Which operators carry a lower bound: 6 electrons in 5 orbitals of cytosine with its H9–N1–C2–N8 dihedral at 150°

Cytosine (C₄H₅N₃O, SMILES Nc1cc[nH]c(=O)n1, with its heavy atoms numbered from the left), turned about its N1–C2 bond so that the dihedral H9–N1–C2–N8 is 150° (from 0°). Bond lengths in Å: N1–C2 1.35; N1–H10 1.00. We keep 6 electrons in 5 localized RHF/6-31G orbitals, and freeze the other 52. Filled in the mean field: 1 = σ(N1–C2), 2 = σ(N1–H10), 3 = p(N1). Empty: 4 = σ*(N1–H10), 5 = σ*(N1–C2).

Let a_p and b_p remove an up and a down electron from orbital p, and E_pq = a_p†a_q + b_p†b_q. Then H = Σ h_pq E_pq + ½ Σ (pq|rs) (E_pq E_rs − δ_qr E_ps) is defined by these rounded integrals, with h_pq = h_qp and (pq|rs) = (qp|rs) = (rs|pq). Any others are set to zero. That can drop small repulsion integrals, apart from their mean field, which we add to h. With that and the rounding, this H is only a model of the active space. Energies are in millihartree.
h11 = −3785, h22 = −3601, h33 = −3167, h44 = −2422, h55 = −2471, h12 = −215, h13 = −1, h14 = −10, h15 = −466, h24 = −514, h25 = −41, h34 = 12, h45 = 9
(11|11) = 792, (11|22) = 479, (11|33) = 559, (11|44) = 444, (11|55) = 715, (22|22) = 769, (22|33) = 542, (22|44) = 682, (22|55) = 470, (33|33) = 605, (33|44) = 488, (33|55) = 529, (44|44) = 674, (44|55) = 435, (55|55) = 703
(12|12) = 22, (13|13) = 57, (14|14) = 20, (15|15) = 169, (23|23) = 50, (24|24) = 168, (25|25) = 24, (34|34) = 22, (35|35) = 27, (45|45) = 20
(11|12) = 16, (11|14) = −14, (11|15) = 43, (11|23) = 2, (11|24) = 122, (11|25) = 35, (11|34) = −4, (11|45) = −9, (22|12) = 27, (22|14) = 27, (22|15) = 118, (22|23) = −6, (22|24) = 59, (22|25) = −7, (22|45) = −5, (33|12) = 20, (33|14) = −2, (33|15) = 115, (33|24) = 128, (33|25) = 4, (33|34) = −5, (33|45) = −17, (44|12) = 15, (44|14) = 21, (44|15) = 109, (44|23) = −7, (44|24) = 2, (44|25) = −9, (44|45) = −8, (55|12) = 9, (55|14) = −13, (55|15) = 17, (55|23) = 2, (55|24) = 121, (55|25) = 27, (55|34) = −4, (55|45) = −13
(12|13) = 2, (12|14) = 17, (12|15) = 16, (12|24) = 13, (12|25) = 17, (12|45) = 14, (13|23) = 27, (13|34) = 13, (13|35) = 26, (14|15) = 2, (14|24) = −8, (14|25) = 12, (14|45) = 17, (15|23) = −2, (15|24) = 53, (15|25) = −9, (15|34) = −2, (15|45) = −12, (23|34) = 27, (23|35) = 14, (24|25) = 3, (24|34) = −5, (24|45) = −13, (25|45) = 17, (34|35) = 8

E₀ is the lowest energy of this finite-basis H for 6 electrons with total spin 0. ⟨H⟩ is linear in the moments γ_pq = ⟨E_pq⟩ and Γ(pq|rs) = ⟨E_pq E_rs⟩ − δ_qr γ_ps, the spin-free one- and two-electron reduced density matrices (RDMs). As H is real, we can take the state to be real, with γ_pq = γ_qp and Γ(pq|rs) = Γ(rs|pq) = Γ(qp|sr). Minimizing ⟨H⟩ over all values of the moments that meet a chosen set of necessary conditions is a semidefinite program, and gives a lower bound (the variational 2-RDM method, or bootstrap).

Our operators are the excitations E_pq, the triplet excitations M_pq = √6 b_p†a_q, the singlet pairs S_pq = b_q a_p + b_p a_q, the triplet pairs T_pq = √6 a_q a_p, the hole pairs S† and T†, and c_p = √2 a_p and c†. The square roots only clear fractions. Averaging a state over all directions of its spin leaves γ and Γ unchanged, so we always do so, for trial states too. Then γ and Γ determine the averages of our operators' products. Normal ordering gives
⟨E_pq†E_rs⟩ = δ_pr γ_qs + Γ(qp|rs)
⟨M_pq†M_rs⟩ = 3δ_pr γ_qs − Γ(qp|rs) − 2Γ(qs|rp)
⟨S_pq†S_rs⟩ = Γ(pr|qs) + Γ(ps|qr)
⟨T_pq†T_rs⟩ = Γ(pr|qs) − Γ(ps|qr)
For holes, add 2δ_pq w_rs + 2δ_rs w_pq − δ_ps w_rq − δ_rq w_ps to each Γ(pq|rs), where w = δ − γ.

The N-representability conditions that we impose are:
- Sum rules, two for the number of electrons and one for the total spin: Σ γ_pp = 6, Σ_r Γ(pq|rr) = 5γ_pq and Σ_r Γ(pr|rq) = −γ_pq.
- Box bounds: 0 ≤ γ_pp ≤ 2, 0 ≤ Γ(pp|qq) ≤ 4, and any other γ is within ±1 and Γ within ±2.
- ⟨A†A⟩ ≥ 0 for each single operator A above.
- The square O†O has ⟨O†O⟩ ≥ 0 for every real combination O of the operators in a chosen basis, so that their moment matrix ⟨A†B⟩ is positive semidefinite. It has a block for each type of operator, and the constant 1 counts as type E. Complete blocks give the P (S, T), Q (S†, T†) and G (E, M) conditions.

This H is small enough to diagonalize, so we do that first. To make a trial state, we take the main kets of the exact lowest state, and optimize and round their amplitudes. This trial state, which we don't normalize, gives an upper bound. In its kets, pq creates the singlet pair a_p†b_q† + a_q†b_p†, and pp creates a_p†b_p†.
ψ = 500|11 22 33⟩ − 42|11 33 44⟩ − 34|22 33 55⟩ − 10|15 24 33⟩ − 7|11 22 55⟩ − 6|11 22 44⟩ − 5|12 33 44⟩ − 4|11 33 55⟩ − 4|12 33 55⟩ − 3|11 22 45⟩ − 3|14 25 33⟩ − 3|22 33 44⟩ + 3|33 44 55⟩
Its energy is U ≈ −12908.272, and its correlation energy, counted from its first ket, is 30. The orbitals hold 1.99, 1.98, 2.00, 0.02 and 0.01 electrons. By the gap we mean U minus the lower bound, and by a gain or loss a rise or fall of the lower bound. We also use E₀ to judge our progress and decide when to stop.

We start with all 111 operators in the basis. The bound is then −12909.291, and the gap is 1.019. Adding the T1 and T2 conditions as well, ⟨O†O + OO†⟩ ≥ 0 for every cubic O, would leave 0.207. The question is which of our operators the bound needs, if we let the gap grow to a limit of about 11. Choices are made before rounding, and ties or very near ties are broken arbitrarily. Gains, losses and computed bounds follow from the rounded gaps, so a very small gain or loss shows as zero. Moments, matrix entries, weights and other diagnostics are each rounded from unrounded values, so they can disagree in the last digits, or show as zero when small. Numbers are computed in floating point unless they are called proved. Proved bounds are rounded outwards, and the windows between them come from the printed numbers, as do percentages. By the minimizer we mean the optimal moments, taken near their analytic centre if they aren't unique.

Leaving aside the smallest blocks:
block | operators | gap without it | gap with no other block
E | 26 | 32.3 | 34.9
M | 25 | 2.912 | 39.3
S | 15 | 1.771 | 1400
S† | 15 | 3.04 | 984
T | 10 | 1.019 | 6089
T† | 10 | 1.348 | 5938

The dual solution is a certificate: it writes ⟨H⟩ as the bound plus nonnegative terms, such as weighted squares. A term's slack is its value in ψ, so the slacks add up to the gap and show where the bound, or ψ, falls short. In a tight certificate, an operator's square can therefore have a large weight only if the operator nearly annihilates ψ. A certificate's split into squares isn't unique, so squares that we quote in different places can come from different splits.

These are some of the certificate's main squares:
weight | operator | slack
617 | E15 + 0.13 E24 + 0.07 E51 + 0.04 + … | 0.07
493 | E24 − 0.1 E44 + 0.09 E42 + 0.15 + … | 0.13
178 | M11 + 0.97 M55 + 0.82 M22 + 0.75 M44 + … | 0.03
83 | S55 + 0.23 S44 + 0.12 S24 + 0.07 S11 + … | 0.03
73 | S11† + 0.33 S22† + 0.15 S15† + 0.14 S24† + … | 0.01
69 | M24 + 0.39 M15 + 0.38 M44 + 0.31 M22 + … | 0.04
65 | E22 + 0.95 E44 − 0.92 E11 − 0.88 E55 + … | 0.34
51 | S22† + 0.26 S24† + 0.15 S15† − 0.09 S12† + … | 0.01
49 | M15 − 0.55 M22 − 0.55 M44 + 0.11 M55 + … | 0.03
To see why E15 and E51 go together, note that E15|22 33 55⟩ = E51|11 22 33⟩. These kets have amplitudes −34 and 500 in ψ, so they cancel in E15 + 0.068 E51. Its square averages to 0.0024 in ψ, against 0.012 for E15 alone.
Note that E24|11 33 44⟩ = E42|11 22 33⟩. These kets have amplitudes −42 and 500 in ψ, so they cancel in E24 + 0.084 E42. Its square averages to 0.0025 in ψ, against 0.016 for E24 alone.
Note that S55|22 33 55⟩ = S11|11 22 33⟩. These kets have amplitudes −34 and 500 in ψ, so they cancel in S55 + 0.068 S11. Its square averages to 0.0015 in ψ, against 0.020 for S55 alone.

We first remove the whole of blocks T, c and c†, which leaves a gap of 1.019. We then try removing each operator in turn, and drop E13, E31, E33, M25, M33, M34, M45, M53, M54, S13, S14, S23, S25, S34, S35, S13†, S23†, S34†, S35†, T12†, T13†, T23†, T34†, T35† and T45†, which add little. That leaves a gap of 1.066. From here we remove one operator at a time. Removing an operator is like adding an infinite ε to its diagonal entry in the moment matrix. As ε grows, the bound falls at the rate Z, the operator's diagonal entry in the certificate's Gram matrix. But Z shrinks as other operators take over, at first over the range r = −Z/(dZ/dε). So Zr is a rough guide to the loss. It is usually too low, and far too low if the others can't take over fully. One extra solve gives Z and r for every operator, from the interior-point solver's Hessian on the central path at a barrier weight of gap/200. The first time, we try every removal by solving again. After that we try the four with the least Zr, five at random, and those that lost least when last tried. We take the one that loses least, and the tables show it with a random sample of the others that we tried.

Next we remove these, with the gap after each: M35 → 1.076; M13 → 1.091; M52 → 1.109; M43 → 1.127.

With 62 operators left, the gap is 1.127. We try 10 removals, and show 7.
operator | Z | r | Zr | loss
E32 | 18 | 0.00091 | 0.016 | 0.639
E53 | 0.026 | 1.0 | 0.026 | 0.034
E54 | 29 | 0.018 | 0.52 | 1.046
S15 | 5.3 | 0.0025 | 0.013 | 0.025
S24 | 4.6 | 0.0023 | 0.011 | 0.045
S14† | 1.4 | 0.0085 | 0.012 | 52.0
S22† | 52 | 0.0011 | 0.057 | 1.112
We remove S15, which takes a singlet pair from σ(N1–C2) and σ*(N1–C2).
The new minimizer has Γ(14|54) = −0.0017 (0.0000 in ψ; coefficient 34 in ⟨H⟩, counting every term with this moment) and Γ(24|24) = −0.171 (−0.167 in ψ; coefficient 168 in ⟨H⟩). For A = S44, B = S15, C = S22 and D = S33,
⟨A†A⟩ = 2Γ(44|44) = 0.0315
⟨A†B⟩ = 2Γ(14|54) = −0.0033, ⟨B†B⟩ = Γ(11|55) + Γ(15|51) = 0.0026
⟨A†C⟩ = 2Γ(24|24) = −0.343, ⟨B†C⟩ = 2Γ(12|52) = 0.000, ⟨C†C⟩ = 2Γ(22|22) = 3.97
⟨A†D⟩ = 2Γ(34|34) = −0.060, ⟨B†D⟩ = 2Γ(13|53) = 0, ⟨C†D⟩ = 2Γ(23|23) = 0.01, ⟨D†D⟩ = 2Γ(33|33) = 4.00
So O = A + 0.8B + 0.09C + 0.01D has ⟨O†O⟩ = −0.0025, against 0.0030 in ψ.

Next we remove M21, which leaves a gap of 1.181.

With 60 operators left, the gap is 1.181. We try 13 removals, and show 9.
operator | Z | r | Zr | loss
E21 | 34 | 0.015 | 0.51 | 0.620
E23 | 1.1 | 0.0091 | 0.010 | 0.042
E35 | 27 | 0.0014 | 0.038 | 0.195
E53 | 0.025 | 1.0 | 0.025 | 0.033
M12 | 0.67 | 0.020 | 0.013 | 8.03
M23 | 1.1 | 0.030 | 0.033 | 0.066
M51 | 0.29 | 0.31 | 0.090 | 0.915
S12† | 11 | 0.0020 | 0.022 | 0.156
S14† | 1.6 | 0.0078 | 0.012 | 52.0
We remove E53, which moves an electron from p(N1) to σ*(N1–C2).
The new minimizer has Γ(34|53) = 0.00060 (0.00092 in ψ; coefficient 16 in ⟨H⟩) and γ45 = −0.00092 (−0.00062 in ψ; coefficient 18 in ⟨H⟩). For A = E34, B = E35, C = E43 and D = E53,
⟨A†A⟩ = γ44 + Γ(34|43) = 0.00101
⟨A†B⟩ = γ45 + Γ(34|53) = −0.00032, ⟨B†B⟩ = γ55 + Γ(35|53) = 0.00139
⟨A†C⟩ = Γ(34|34) = −0.029, ⟨B†C⟩ = Γ(34|35) = −0.017, ⟨C†C⟩ = γ33 + Γ(34|43) = 1.98
⟨A†D⟩ = Γ(34|35) = −0.017, ⟨B†D⟩ = Γ(35|35) = −0.036, ⟨C†D⟩ = Γ(34|53) = 0.00, ⟨D†D⟩ = γ33 + Γ(35|53) = 1.99
So O = A + 0.9B + 0.02C + 0.02D has ⟨O†O⟩ = −0.00060, against 0.000028 in ψ.

With 59 operators left, the gap is 1.214. We try 14 removals, and show 7.
operator | Z | r | Zr | loss
E23 | 1.0 | 0.010 | 0.010 | 0.047
E45 | 35 | 0.013 | 0.46 | 1.691
M11 | 148 | 0.0021 | 0.31 | 0.221
M12 | 0.63 | 0.021 | 0.013 | 8.03
M14 | 2.6 | 0.0084 | 0.022 | 0.059
M41 | 0.011 | 3.6 | 0.040 | 0.061
T14† | 1.6 | 0.022 | 0.035 | 0.047
We remove T14†, which puts a triplet pair into σ(N1–C2) and σ*(N1–H10).
The new minimizer has γ44 = 0.0171 (0.0161 in ψ). For A = T24† and B = T14†,
⟨A†A⟩ = 6 − 3γ22 − 3γ44 + Γ(22|44) − Γ(24|42) = 0.00001
⟨A†B⟩ = −3γ12 + Γ(12|44) − Γ(14|42) = −0.0034, ⟨B†B⟩ = 6 − 3γ11 − 3γ44 + Γ(11|44) − Γ(14|41) = 0.028
So O = A + 0.1B has ⟨O†O⟩ = −0.00039, against 0.00055 in ψ.

With 58 operators left, the gap is 1.261. We try 11 removals, and show 6.
operator | Z | r | Zr | loss
E54 | 26 | 0.021 | 0.55 | 1.284
M14 | 2.7 | 0.0080 | 0.022 | 0.067
M41 | 0.0089 | 3.7 | 0.033 | 0.049
S12 | 0.043 | 1.0 | 0.043 | 0.064
S24 | 4.2 | 0.0038 | 0.016 | 0.059
S14† | 2.6 | 0.0069 | 0.018 | 52.0
We remove M41, which moves an electron from σ(N1–C2) to σ*(N1–H10) and flips its spin. That makes E11 matter more: its loss rises from 0.516 to 4.40.
The new minimizer has Γ(24|24) = −0.171 (−0.167 in ψ; coefficient 168 in ⟨H⟩) and Γ(22|44) = 0.0031 (0.0025 in ψ). For A = M24, B = M42, C = M41 and D = M51,
⟨A†A⟩ = 3γ44 − 2Γ(22|44) − Γ(24|42) = 0.04532
⟨A†B⟩ = −3Γ(24|24) = 0.5145, ⟨B†B⟩ = 3γ22 − 2Γ(22|44) − Γ(24|42) = 5.945
⟨A†C⟩ = −3Γ(14|24) = −0.064, ⟨B†C⟩ = 3γ12 − 2Γ(12|44) − Γ(14|42) = 0.00, ⟨C†C⟩ = 3γ11 − 2Γ(11|44) − Γ(14|41) = 5.92
⟨A†D⟩ = −2Γ(14|25) − Γ(15|24) = 0.059, ⟨B†D⟩ = −2Γ(12|45) − Γ(15|42) = 0.01, ⟨C†D⟩ = −2Γ(11|45) − Γ(14|51) = 0.00, ⟨D†D⟩ = 3γ11 − 2Γ(11|55) − Γ(15|51) = 5.96
So O = A − 0.09B + 0.01C − 0.01D has ⟨O†O⟩ = −0.00039, against 0.00033 in ψ.

Next we remove E23, which leaves a gap of 1.361.

With 56 operators left, the gap is 1.361. We try 9 removals, and show 6.
operator | Z | r | Zr | loss
E45 | 35 | 0.015 | 0.53 | 1.85
M14 | 2.5 | 0.0088 | 0.022 | 0.060
S24 | 5.1 | 0.0036 | 0.018 | 0.054
S33 | 0.079 | 2.2 | 0.17 | 0.235
S45 | 5.7 | 0.0023 | 0.013 | 0.063
S25† | 1.3 | 0.015 | 0.020 | 56.0
We remove S24, which takes a singlet pair from σ(N1–H10) and σ*(N1–H10).
The new minimizer has Γ(25|45) = −0.0021 (0.0000 in ψ; coefficient 34 in ⟨H⟩). For A = S55, B = S24, C = S11 and D = S33,
⟨A†A⟩ = 2Γ(55|55) = 0.0224
⟨A†B⟩ = 2Γ(25|45) = −0.0041, ⟨B†B⟩ = Γ(22|44) + Γ(24|42) = 0.0032
⟨A†C⟩ = 2Γ(15|15) = −0.282, ⟨B†C⟩ = 2Γ(12|14) = 0.000, ⟨C†C⟩ = 2Γ(11|11) = 3.97
⟨A†D⟩ = 2Γ(35|35) = −0.078, ⟨B†D⟩ = 2Γ(23|43) = 0.000, ⟨C†D⟩ = 2Γ(13|13) = 0.01, ⟨D†D⟩ = 2Γ(33|33) = 4.00
So O = A + 0.8B + 0.07C + 0.02D has ⟨O†O⟩ = −0.0036, against 0.0028 in ψ.

Next we remove these, with the gap after each: S45 → 1.469; M14 → 1.553; T25† → 1.683.

With 52 operators left, the gap is 1.683. We try 10 removals, and show 5.
operator | Z | r | Zr | loss
E32 | 21 | 0.0023 | 0.048 | 8.10
E52 | 0.061 | 1.7 | 0.10 | 0.191
M51 | 0.36 | 0.39 | 0.14 | 0.940
S12 | 0.078 | 1.2 | 0.094 | 0.120
S15† | 26 | 0.0019 | 0.049 | 104.0
We remove S12, which takes a singlet pair from σ(N1–C2) and σ(N1–H10).
The new minimizer has Γ(24|24) = −0.173 (−0.167 in ψ; coefficient 168 in ⟨H⟩) and Γ(14|24) = 0.032 (0.020 in ψ; coefficient −16 in ⟨H⟩). For A = S44, B = S22, C = S12 and D = S33,
⟨A†A⟩ = 2Γ(44|44) = 0.0320
⟨A†B⟩ = 2Γ(24|24) = −0.3468, ⟨B†B⟩ = 2Γ(22|22) = 3.96
⟨A†C⟩ = 2Γ(14|24) = 0.063, ⟨B†C⟩ = 2Γ(12|22) = 0.00, ⟨C†C⟩ = Γ(11|22) + Γ(12|21) = 1.98
⟨A†D⟩ = 2Γ(34|34) = −0.076, ⟨B†D⟩ = 2Γ(23|23) = 0.01, ⟨C†D⟩ = 2Γ(13|23) = 0.00, ⟨D†D⟩ = 2Γ(33|33) = 4.00
So O = A + 0.09B − 0.03C + 0.02D has ⟨O†O⟩ = −0.0018, against 0.00079 in ψ.

Next we remove M23, which leaves a gap of 1.969.

With 50 operators left, the gap is 1.969. We try 14 removals, and show 7.
operator | Z | r | Zr | loss
E25 | 80 | 0.0039 | 0.31 | 3.60
M11 | 152 | 0.0030 | 0.46 | 0.291
M22 | 130 | 0.0036 | 0.47 | 0.443
M31 | 4.7 | 0.0065 | 0.031 | 9.43
S22 | 0.24 | 0.22 | 0.053 | 0.196
S33 | 0.068 | 1.9 | 0.13 | 0.144
S25† | 2.8 | 0.012 | 0.034 | 56.0
We remove S33, which takes a singlet pair from p(N1).
The new minimizer has Γ(35|35) = −0.054 (−0.028 in ψ; coefficient 27 in ⟨H⟩), Γ(15|15) = −0.1401 (−0.135 in ψ; coefficient 169 in ⟨H⟩), Γ(11|11) = 1.99, Γ(12|12) = 0.00, Γ(13|13) = 0.00, Γ(22|22) = 1.98, Γ(23|23) = 0.00, Γ(25|25) = −0.028, Γ(33|33) = 2.00 and Γ(55|55) = 0.01070. For O = S55 + 0.07 S11 + 0.03 S33 + 0.01 S22,
⟨O†O⟩ = 2Γ(55|55) + 0.0098Γ(11|11) + 0.0018Γ(33|33) + 0.0002Γ(22|22) + 0.28Γ(15|15) + 0.12Γ(35|35) + 0.04Γ(25|25) + 0.0084Γ(13|13) + 0.0028Γ(12|12) + 0.0012Γ(23|23) = 0.04490 (diagonal) − 0.04683 (cross terms) = −0.00193, against 0.0016 in ψ.

With 49 operators left, the gap is 2.113. We try 13 removals, and show 6.
operator | Z | r | Zr | loss
E35 | 14 | 0.0034 | 0.048 | 1.35
M32 | 3.6 | 0.0068 | 0.024 | 1.49
S22 | 0.11 | 0.43 | 0.047 | 0.178
S44 | 10 | 0.0031 | 0.031 | 0.288
S24† | 17 | 0.0037 | 0.063 | 4.83
S25† | 2.8 | 0.011 | 0.031 | 56.0
We remove S22, which takes a singlet pair from σ(N1–H10).
The new minimizer has Γ(45|45) = −0.0020 (0.003 in ψ; coefficient 20 in ⟨H⟩), Γ(25|25) = −0.034 (−0.016 in ψ; coefficient 24 in ⟨H⟩), Γ(11|11) = 1.99, Γ(12|12) = 0.00, Γ(14|14) = −0.023, Γ(15|15) = −0.139, Γ(22|22) = 1.98, Γ(24|24) = −0.173, Γ(44|44) = 0.0159 and Γ(55|55) = 0.0106. For O = S44 + S55 + 0.1 S11 + 0.1 S22,
⟨O†O⟩ = 2Γ(44|44) + 2Γ(55|55) + 0.02Γ(11|11) + 0.02Γ(22|22) + 4Γ(45|45) + 0.4Γ(14|14) + 0.4Γ(24|24) + 0.4Γ(15|15) + 0.4Γ(25|25) + 0.04Γ(12|12) = 0.132 (diagonal) − 0.156 (cross terms) = −0.024, against 0.0082 in ψ.

Next we remove these, with the gap after each: S44 → 2.402; S11 → 2.402; S55 → 2.402; T15† → 2.515; T24† → 2.515.

With 43 operators left, the gap is 2.515. We try 12 removals, and show 6.
operator | Z | r | Zr | loss
1 | 118 | 0.00050 | 0.059 | 4.33
E41 | 0.12 | 1.8 | 0.22 | 0.365
E52 | 0.11 | 1.5 | 0.17 | 0.285
M12 | 2.6 | 0.026 | 0.068 | 8.08
M31 | 4.3 | 0.0081 | 0.035 | 9.40
S14† | 3.4 | 0.0091 | 0.031 | 52.1
We remove E52, which moves an electron from σ(N1–H10) to σ*(N1–C2).

Next we remove these, with the gap after each: E41 → 3.13; E43 → 3.64.

With 40 operators left, the gap is 3.64. We try 14 removals, and show 9.
operator | Z | r | Zr | loss
E14 | 46 | 0.0048 | 0.22 | 3.58
E24 | 350 | 0.012 | 4.2 | 7.75
E32 | 68 | 0.0068 | 0.46 | 13.13
E35 | 15 | 0.0039 | 0.059 | 1.09
M11 | 174 | 0.0052 | 0.90 | 0.76
M22 | 150 | 0.0049 | 0.74 | 0.88
M32 | 7.8 | 0.010 | 0.078 | 1.73
M51 | 0.68 | 1.1 | 0.75 | 0.96
M55 | 91 | 0.0057 | 0.52 | 1.14
We remove M11, which flips the spin in σ(N1–C2).

Next we remove M24, which leaves a gap of 4.97.

With 38 operators left, the gap is 4.97. We try 9 removals, and show 6.
operator | Z | r | Zr | loss
E14 | 41 | 0.0078 | 0.32 | 3.54
M32 | 9.1 | 0.011 | 0.10 | 1.67
M42 | 0.055 | 5.4 | 0.30 | 0.50
M44 | 16 | 0.0083 | 0.13 | 0.89
M55 | 35 | 0.0079 | 0.28 | 1.35
S33† | 131 | 0.049 | 6.4 | 770
We remove M42, which moves an electron from σ(N1–H10) to σ*(N1–H10) and flips its spin.

Next we remove these, with the gap after each: M51 → 6.15; M15 → 6.25; M44 → 7.07; E35 → 8.14; E21 → 9.31.

Every removal that we try now would take the gap past our limit, so we stop. A check of all the removals shows that the cheapest, of E12, would raise it to 11.25. We end with these 32 operators, for which the bound is −12917.58 and the gap is 9.31:
Block E: all but E13, E21, E23, E31, E33, E35, E41, E43, E52 and E53
Block M: M12, M22, M31, M32, M55
Block S†: all but S13†, S23†, S34† and S35†

Losses don't add. Two operators that can stand in for each other lose more together than the sum, and two that need each other lose less. We try a random 40 of the 335 pairs that share an orbital or a block. These are the three that lose most relative to the sum, the two that lose least, and three more at random:
A | B | without A | without B | without both
1 | E22 | 20.24 | 73.9 | 86.8
E11 | S14† | 21.8 | 52.8 | 230.1
E25 | S15† | 7.02 | 104.5 | 369
E45 | E54 | 39.2 | 42.2 | 131.5
E51 | S12† | 27.1 | 193.8 | 259.9
E55 | S15† | 120.1 | 104.5 | 675
M12 | M32 | 9.38 | 8.69 | 20.12
S25† | S33† | 94.2 | 770 | 809

The sum-of-squares certificate for the conditions that we chose, rounded to rational numbers and verified in exact arithmetic, proves E₀ ≥ −12917.59. These are some of its main squares:
weight | operator | slack
398 | E15 − 0.29 E55 − 0.28 E11 + 0.5 + … | 0.5
303 | S22† + 0.17 S12† + 0.09 S44† + 0.08 S24† + … | 0.2
270 | E24 − 0.44 E44 − 0.41 E22 + 0.76 + … | 0.4
268 | S11† + 0.09 S55† + 0.05 S33† + 0.05 S15† + … | 0.5
93 | E12 + 0.55 E54 − 0.47 E55 − 0.38 E11 + … | 0.8
64 | E55 + 0.78 E11 − 0.61 E44 − 0.53 E22 + … | 0.4
The sum E11 + E55 counts the electrons in σ(N1–C2) and σ*(N1–C2) together, and that number fluctuates much less than its parts: its variance is 0.0016 in ψ, against 0.021 for E55 alone.

With the trial state, we have proved −12917.59 ≤ E₀ ≤ −12908.27, a window of 9.32, or 31% of ψ's correlation energy. Our earlier diagonalization gave E₀ ≈ −12908.48, so the lower bound is off by 9.11 and the upper by 0.21.